A ladder of bounds on the lowest ¹A₁ and ³B₂ levels of LiH₂³⁺ (isosceles triangle with apex angle 120°, R = 1.25 bohr)

Two electrons move in the continuum around fixed nuclei: H(1) and H(2) are each a distance R from Li, at an angle of 120°, where R = 1.25. In atomic units Ĥ = h₁ + h₂ + 1/r₁₂, with h = −∇²/2 − 1/r_H(1) − 3/r_Li − 1/r_H(2). Energies omit the nuclear repulsion, 2·3/1.25 + 1/2.165 ≈ 5.262. The point group is C2v, with H(1) at (0, 1.08, −0.38), Li at (0, 0, 0.25) and H(2) at (0, −1.08, −0.38). In each of the sectors ¹A₁ (totally symmetric) and ³B₂ (transforming like y), the levels are E₀ ≤ E₁ ≤ …, with each multiplet counted once. Enclose E₀.

Bounds are rounded outwards (lower ones and ρ down, upper ones up). Percentage gaps come from the printed numbers.

The simplest bound unites the centres. With the hydrogen-like g_A = −∇²/2 − 5/r_A, h = (1/5)g_H(1) + (3/5)g_Li + (1/5)g_H(2), so dropping the repulsion and filling each g's shells gives at least −25 for singlets (1s²) and −15.625 for triplets (1s 2s). The states of h below −0.6 are counted by the eigenvalues above 1 of its Birman–Schwinger kernel. Expanding that in 1950 Sturmians, with a bound on the rest, shows that eigenvalue number 31 is at most 0.936, so there are only 30: 13×a₁ + 7×b₂ + 7×b₁ + 3×a₂. Gaussian orbitals |i⟩ approximate those, and 6×a₁ + 3×b₂ + 3×b₁ + a₂ more allow for correlation. Bounds on their residuals prove h ≥ Σ eᵢ|i⟩⟨i| − 0.6(1 − P), where P projects on all 43. These are the main ones used below, with their radius about the centre of charge, their mean inverse distance from each kind of centre (which shows where they sit) and their e:

orbital | √⟨r²⟩ | ⟨1/r_H(1)⟩ | ⟨1/r_Li⟩ | e
1a₁ | 0.618 | 0.82 | 2.99 | −6.113
1b₂ | 1.36 | 1.02 | 0.90 | −2.860
2a₁ | 1.39 | 0.92 | 1.01 | −2.726
3a₁ | 1.8 | 0.56 | 0.89 | −2.146
4a₁ | 2.2 | 0.62 | 0.55 | −1.487
2b₂ | 2.2 | 0.58 | 0.58 | −1.442
5a₁ | 2.6 | 0.46 | 0.51 | −1.286
3b₂ | 3.0 | 0.45 | 0.46 | −1.273
4b₂ | 3.8 | 0.36 | 0.34 | −0.821
5b₂ | 4.2 | 0.31 | 0.31 | −0.790

¹A₁ has 19·20/2 (a₁⊗a₁) + 10·11/2 (b₂⊗b₂) + 10·11/2 (b₁⊗b₁) + 4·5/2 (a₂⊗a₂) = 310 configurations. ³B₂ has 19·10 (a₁⊗b₂) + 10·4 (b₁⊗a₂) = 230 configurations. Without repulsion a configuration has its bare energy, the sum of its e. A state with an electron outside P is only known to lie above −6.113 − 0.6 = −6.713, a ceiling on every bound from these orbitals. Bazley's projection restores part of the repulsion: by Cauchy–Schwarz, 1/r₁₂ is at least the operator that is (Q r₁₂ Q)⁻¹ on a set Q of configurations and 0 elsewhere, so that replacement lowers every level.

Alone in Q, a configuration is lifted by 1/⟨r₁₂⟩, which is less than its true ⟨1/r₁₂⟩, while the others stay at their bare energies. The lowest few are:

sector | configuration | bare | ⟨r₁₂⟩ | bare + 1/⟨r₁₂⟩ | ⟨1/r₁₂⟩
¹A₁ | (1a₁)² | −6.113 − 6.113 = −12.226 | 0.7311 | −10.86 | 1.87
¹A₁ | 1a₁ 2a₁ | −6.113 − 2.726 = −8.839 | 1.421 | −8.14 | 0.980
¹A₁ | 1a₁ 3a₁ | −6.113 − 2.146 = −8.259 | 1.602 | −7.63 | 0.867
¹A₁ | 1a₁ 4a₁ | −6.113 − 1.487 = −7.600 | 2.154 | −7.14 | 0.554
¹A₁ | 1a₁ 5a₁ | −6.113 − 1.286 = −7.399 | 2.540 | −7.01 | 0.512
³B₂ | 1a₁ 1b₂ | −6.113 − 2.860 = −8.973 | 1.467 | −8.29 | 0.795
³B₂ | 1a₁ 2b₂ | −6.113 − 1.442 = −7.555 | 2.120 | −7.08 | 0.561
³B₂ | 1a₁ 3b₂ | −6.113 − 1.273 = −7.386 | 2.878 | −7.04 | 0.430
³B₂ | 1a₁ 4b₂ | −6.113 − 0.821 = −6.934 | 3.625 | −6.66 | 0.333
³B₂ | 1a₁ 5b₂ | −6.113 − 0.790 = −6.903 | 3.965 | −6.65 | 0.307

With Q made of all configurations of the lowest orbitals (150 s in all), each sector's first two levels are bounded as follows:

orbitals | size of Q in ¹A₁ | E₀ ≥ | E₁ ≥ | size of Q in ³B₂ | E₀ ≥ | E₁ ≥
1 | 1 | −10.859 | −8.839 | 0 | −8.973 | −7.555
2 | 2 | −10.854 | −8.839 | 1 | −8.292 | −7.555
3 | 4 | −10.820 | −8.259 | 2 | −8.287 | −7.555
4 | 5 | −10.817 | −8.259 | 2 | −8.287 | −7.555
6 | 12 | −10.793 | −8.091 | 4 | −8.281 | −7.555
9 | 20 | −10.790 | −8.079 | 11 | −8.277 | −7.386
13 | 34 | −10.782 | −8.065 | 21 | −8.262 | −7.079
30 | 153 | −10.769 | −8.056 | 112 | −8.256 | −7.068
36 | 218 | −10.726 | −8.029 | 160 | −8.250 | −7.055
43 | 310 | −10.621 | −7.980 | 230 | −8.222 | −7.052

For a normalized ψ of K symmetrized correlated Gaussians, λ = ⟨Ĥ⟩ is an upper bound and r = (Ĥ − λ)ψ is the residual. If λ < ρ ≤ E₁, then (Ĥ − E₀)(Ĥ − ρ) ≥ 0, which gives Temple's E₀ ≥ λ − ‖r‖²/(ρ − λ). Even with half its kinetic energy, h is certified to stay above −11.1. So with T the electrons' kinetic energy and any s > 0, Ĥ + c ≥ (T + s)/2 for c = 22.2 + s/2. Dividing the product by Ĥ + c discounts the residual's short wavelengths, and gives the weighted bound E₀ ≥ λ − μ(ρ + c)/(ρ − λ) for a certified μ ≥ 2⟨r|(T + s)⁻¹|r⟩. Both norms are rounded up far enough to cover the rounding of λ.

¹A₁ has ρ = −7.98, s = 5 and c = 24.7:

K | λ | ‖r‖² | μ | Temple's bound | weighted bound | seconds
2 | −10.310 | 35.9 | 0.403 | −25.8 | −13.202 | 0.08
4 | −10.452 | 23.0 | 0.120 | −19.76 | −11.264 | 0.1
8 | −10.497 | 13.0 | 0.0275 | −15.67 | −10.680 | 0.3
16 | −10.5073 | 5.94 | 0.00491 | −12.86 | −10.5398 | 0.6
32 | −10.50915 | 2.66 | 0.000488 | −11.57 | −10.51238 | 1.4
64 | −10.509332 | 1.04 | 3.90×10⁻⁵ | −10.921 | −10.509590 | 3.9
128 | −10.5093446 | 0.385 | 3.58×10⁻⁶ | −10.662 | −10.5093683 | 13

In the last row ρ − λ = 2.5293446, so the weighted bound subtracts 3.58×10⁻⁶·16.72/2.5293446 ≤ 0.0000237.

³B₂ has ρ = −7.052, s = 5 and c = 24.7:

K | λ | ‖r‖² | μ | Temple's bound | weighted bound | seconds
4 | −8.136 | 16.2 | 0.120 | −23.1 | −10.090 | 0.08
8 | −8.191 | 10.6 | 0.0367 | −17.50 | −8.760 | 0.2
16 | −8.206 | 4.82 | 0.00757 | −12.39 | −8.322 | 0.5
32 | −8.2100 | 2.46 | 0.00102 | −10.34 | −8.2256 | 1.2
64 | −8.21044 | 0.916 | 0.000103 | −9.002 | −8.21201 | 3.9
128 | −8.210479 | 0.444 | 1.26×10⁻⁵ | −8.594 | −8.210671 | 14
256 | −8.2104836 | 0.238 | 2.57×10⁻⁶ | −8.416 | −8.2105228 | 49

In the last row ρ − λ = 1.1584836, so the weighted bound subtracts 2.57×10⁻⁶·17.648/1.1584836 ≤ 0.0000392.

Here are the lower bounds together. In brackets is each one's gap to the best upper bound, relative to the ionization energy (the ion's ground energy, from a separate trial function, less this level's upper bound: −6.112 + 10.509 = 4.397 for ¹A₁, −6.112 + 8.210 = 2.098 for ³B₂).

method | ¹A₁ | ³B₂
united centres | −25 (330%) | −15.625 (353%)
bare | −12.226 (39%) | −8.973 (36%)
Bazley, one configuration | −10.859 (8.0%) | −8.292 (3.9%)
Bazley, 43 orbitals | −10.621 (2.5%) | −8.222 (0.55%)
Temple | −10.662 (3.5%) | −8.416 (9.8%)
weighted | −10.5093683 (0.00054%) | −8.2105228 (0.0019%)
E₀ ∈ | [−10.5093683, −10.5093446] | [−8.2105228, −8.2104836]

³B₂ − ¹A₁ is in [2.2988218, 2.2988847], and the first row whose bound on ³B₂ proves that order is "bare". Adding at least 5.261 for the centres puts ¹A₁ above −5.249, at least 1.973 above separated ground-state Li⁺ + H⁺ + H⁺ (at most −(3 − 5/16)² ≤ −7.222, by a screened 1s² trial function). Adding at least 5.261 for the centres puts ³B₂ above −2.950, at least 2.050 above separated ground-state Li²⁺ + H + H⁺ (−9/2 − 1/2 = −5). The lowest triplet is ³B₂, as the same methods give ³A₁ ≥ −8.122, ³B₁ ≥ −7.710 and ³A₂ ≥ −7.004. The last trial functions have these means, which are not bounds (Σ runs over the electrons, and equivalent centres are averaged):

state | kinetic energy | r₁₂ | 1/r₁₂ | Σ1/r_H(1) | Σ1/r_Li
¹A₁ | 7.292 | 0.860 | 1.565 | 1.645 | 5.359
³B₂ | 5.917 | 1.60 | 0.726 | 1.801 | 3.750